Weighted clusters for the transverse-field Ising antiferromagnet on the stacked J₁–J₂ honeycomb lattice, J = (1, 1, 1), h = 3.5

Spins 1/2 with Pauli matrices X, Y, Z sit on the infinite stacked J₁–J₂ honeycomb lattice (identical layers directly above each other). Its 3D cell has two sites (A1, A2), and A2(−1,0,0) is A2 shifted by (−1,0,0) cells. Each cell's eleven bonds form three symmetry classes:
class 1, J₁ = 1: A1–A2, A1–A2(−1,0,0), A1–A2(0,−1,0) (in a layer, making sheets)
class 2, J₂ = 1: A1–A1(1,0,0), A1–A1(0,1,0), A1–A1(1,−1,0), A2–A2(1,0,0), A2–A2(0,1,0), A2–A2(1,−1,0) (in a layer, making sheets)
class 3, J₃ = 1: A1–A1(0,0,1), A2–A2(0,0,1) (between layers, making chains)
H = Σ J ZᵢZⱼ − h Σ Xᵢ counts each bond once, with h = 3.5. Bound the ground-state energy per site, e.

Bounds are rounded outwards (lower ones down, upper ones up). Unless stated otherwise, gaps and percentages come from the printed numbers.

Let z₁, z₂, z₃ be the means of ⟨ZZ⟩ over each class and x that of ⟨X⟩ over the sites. Then e = 1.5 z₁ + 3z₂ + z₃ − 3.5 x. A site's X term anticommutes with its half of its bonds, of norm 5.5. Their squares add, so e ≥ −√(3.5² + 5.5²) ≥ −6.5193.

Any state bounds e from above. These repeat a unit along the given cell vectors, perhaps with commuting or disjoint gates on top, so that interval arithmetic can evaluate them on the infinite lattice.
optimized unit | repeated by | e ≤
four unentangled spins | (1,0,0) (0,1,1) (0,1,−1) | −3.725 + 10⁻⁶
four spins with 22 commuting gates exp(−iθSᶻSᶻ), one a bond, in local axes | (1,0,0) (0,1,1) (0,1,−1) | −3.8063
one 16-site cluster | (2,−2,0) (1,1,0) (0,0,2) | −3.7635
one 16-site cluster joined by four 4-site gates | (2,−2,0) (1,1,0) (0,0,2) | −3.7895

For Anderson's cluster bound, spread one cell's total couplings, 3 for z₁, 6 for z₂, 2 for z₃ and −7 for x, over the matching terms in a cluster, to make an operator W. Averaged over its symmetry copies, ⟨W⟩ = 2e in the ground state, so e ≥ λ/2 for its lowest eigenvalue λ. The weights can be tuned, and other terms added with weights that cancel over equivalent places, since neither changes that average. These are five of 35 clusters tried with tuned weights, each the best trade-off of bound and simplicity in its size range, except IV, picked as a weaker contrast:
I, a square with two of its 30 neighbours: A1, A1(1,0,0), A1(1,0,1), A1(0,0,1), A2, A1(0,1,0)
II, a class-3 bond with six of its 20 neighbours: A1, A1(0,0,1), A2, A2(−1,0,0), A2(0,−1,0), A2(0,0,1), A2(−1,0,1), A2(0,−1,1)
III, a triangle with eight of its 20 neighbours: A1, A2, A1(1,0,0), A1(0,1,0), A1(1,−1,0), A2(0,−1,0), A2(1,−1,0), A2(1,0,0), A2(−1,0,0), A2(0,0,1), A2(0,0,−1)
IV, A1 with five of its eleven neighbours and five further sites: A1, A1(0,0,1), A1(0,0,−1), A1(0,0,2), A1(0,0,−2), A2, A2(−1,0,0), A2(0,−1,0), A2(1,−1,0), A2(−1,1,0), A2(−1,−1,0)
V, a class-2 bond with eleven of its 17 neighbours: A1, A1(1,0,0), A2, A1(0,1,0), A1(1,−1,0), A2(0,−1,0), A2(1,−1,0), A1(0,−1,0), A1(2,−1,0), A1(0,0,1), A1(0,0,−1), A1(1,0,1), A1(1,0,−1)

The table has certified lower bounds on e, with the number of free weights in brackets. The gap is from a row's best bound to the best trial state's energy, relative to that energy's magnitude, 3.8063.
cluster | sites | bonds by class | equal weights | tuned weights | added pair terms | added three-site terms | gap | seconds
I | 6 | 3+4+2 | −4.5430 | −4.2630 (6) | −4.2341 (15) | −4.2327 (52) | 11% | 0.3
II | 8 | 6+6+4 | −4.2666 | −4.2197 (2) | −4.2197 (4) | −4.2191 (11) | 11% | 0.5
III | 11 | 9+12+2 | −4.4061 | −4.1161 (16) | −4.0535 (57) | not run | 6.5% | 10
IV | 11 | 3+9+4 | −4.6767 | −4.2070 (6) | −4.1452 (13) | −4.1432 (29) | 8.9% | 14
V | 13 | 9+14+4 | −4.3771 | −4.0736 (17) | −4.0258 (66) | not run | 5.8% | 51
On V, tuned weights close 53% of the gap from −4.3771 and added pair terms 8.4%.

Number the sites of IV from 1 to 11. Each row's terms share its weight evenly.
for | terms | equal weight | mean in a ground state of that W | tuned weight
z₁ | 1–6, 1–7, 1–8 | 3 | −0.703 | 3
z₂ | 6–7, 6–8, 7–8 | 2 | 0.497 | 4
z₂ | 6–9, 6–10, 7–10, 7–11, 8–9, 8–11 | 4 | −0.633 | 2
z₃ | 1–2, 1–3 | 1 | −0.616 | 1.6
z₃ | 2–4, 3–5 | 1 | −0.441 | 0.4
x | 1 | −7/11 | 0.313 | −2.4
x | 2, 3 | −14/11 | 0.733 | −1.2
x | 4, 5 | −14/11 | 0.884 | −0.1
x | 6, 7, 8 | −21/11 | 0.634 | −3.2
x | 9, 10, 11 | −21/11 | 0.620 | −0.1
Equal weights let z₂ be −0.633 on 6–9 but 0.497 on the equivalent 6–7. Tuning gives these two terms the weights 0.33 and 1.3, and both means become −0.218 in a mixture of the tuned W's lowest states. With these rounded weights, interval Cholesky factorization proves W ≥ −8.4176, so e ≥ −4.2088. The table's −4.2070 comes from a separate certificate, with the weights tuned to seven decimals.

That optimum still tells apart operators that the lattice makes equivalent. Added terms equalize the sets (a), (b) and (c) in turn, each the best of up to four tried, using three of the seven further free weights.
set | added terms | mean just before its turn | weight
(a) | Y₆Y₇, Y₇Y₈, Y₆Y₈ | 0.320 | 1.643
(a) | Y₆Y₉, Y₇Y₁₀, Y₈Y₉, Y₆Y₁₀, Y₇Y₁₁, Y₈Y₁₁ | 0.170 | −1.643
(b) | Z₁Z₄, Z₁Z₅ | 0.244 | −0.448
(b) | Z₂Z₃ | 0.338 | 0.448
(c) | Y₁Y₄, Y₁Y₅ | −0.042 | −0.146
(c) | Y₂Y₃ | −0.009 | 0.146
The ten earlier weights are now 3, 6.027, −0.027, 1.982, 0.018, −2.801, −0.246, −0.136, −3.81, −0.007. With this rounding, W ≥ −8.2919, so e ≥ −4.1460, a gain of 0.0628. With unrounded weights, the three steps bring 82%, 15% and 3% of the gain. The table's −4.1452 comes from a separate certificate, with all 13 free weights tuned to seven decimals.

The best lower bound is the table's entry for V with added pair terms, whose certificate isn't printed. So −4.0258 ≤ e ≤ −3.8063, which is 0.0813 to 0.3008 below the unentangled state's −3.725.
uncertified mean | optimum of cluster V | best trial state | difference × coefficient in e
z₁ | −0.1353 | −0.1386 | −0.0050
z₂ | −0.1831 | −0.1422 | 0.1227
z₃ | −0.3439 | −0.3659 | −0.0220
x | 0.8370 | 0.8017 | 0.1236
The last column adds up to 0.2193, which differs from cluster V's gap of 0.2195 owing to rounding.

Retuning cluster III, without added terms, at other values of h gives these bounds, beside its uncertified means:
h | e ≥ | z₁ | z₂ | z₃ | x
0.5 | −2.5291 | −0.33 | −0.33 | −0.99 | 0.12
1.5 | −2.7880 | −0.26 | −0.31 | −0.84 | 0.41
2.5 | −3.3518 | −0.18 | −0.26 | −0.58 | 0.69
4.5 | −4.9760 | −0.11 | −0.17 | −0.29 | 0.89
5.5 | −5.8846 | −0.09 | −0.14 | −0.22 | 0.92
7.5 | −7.7745 | −0.07 | −0.11 | −0.15 | 0.96
Used as a trial state at another h, the original ground state has energy e + (−x)(h − 3.5), which can't be below that row's bound. Since e ≤ −3.8063, h = 7.5 gives x ≤ (−7.7745 + 3.8063)/(−4) ≤ 0.993 and h = 1.5 gives x ≥ (−2.7880 + 3.8063)/2 ≥ 0.509.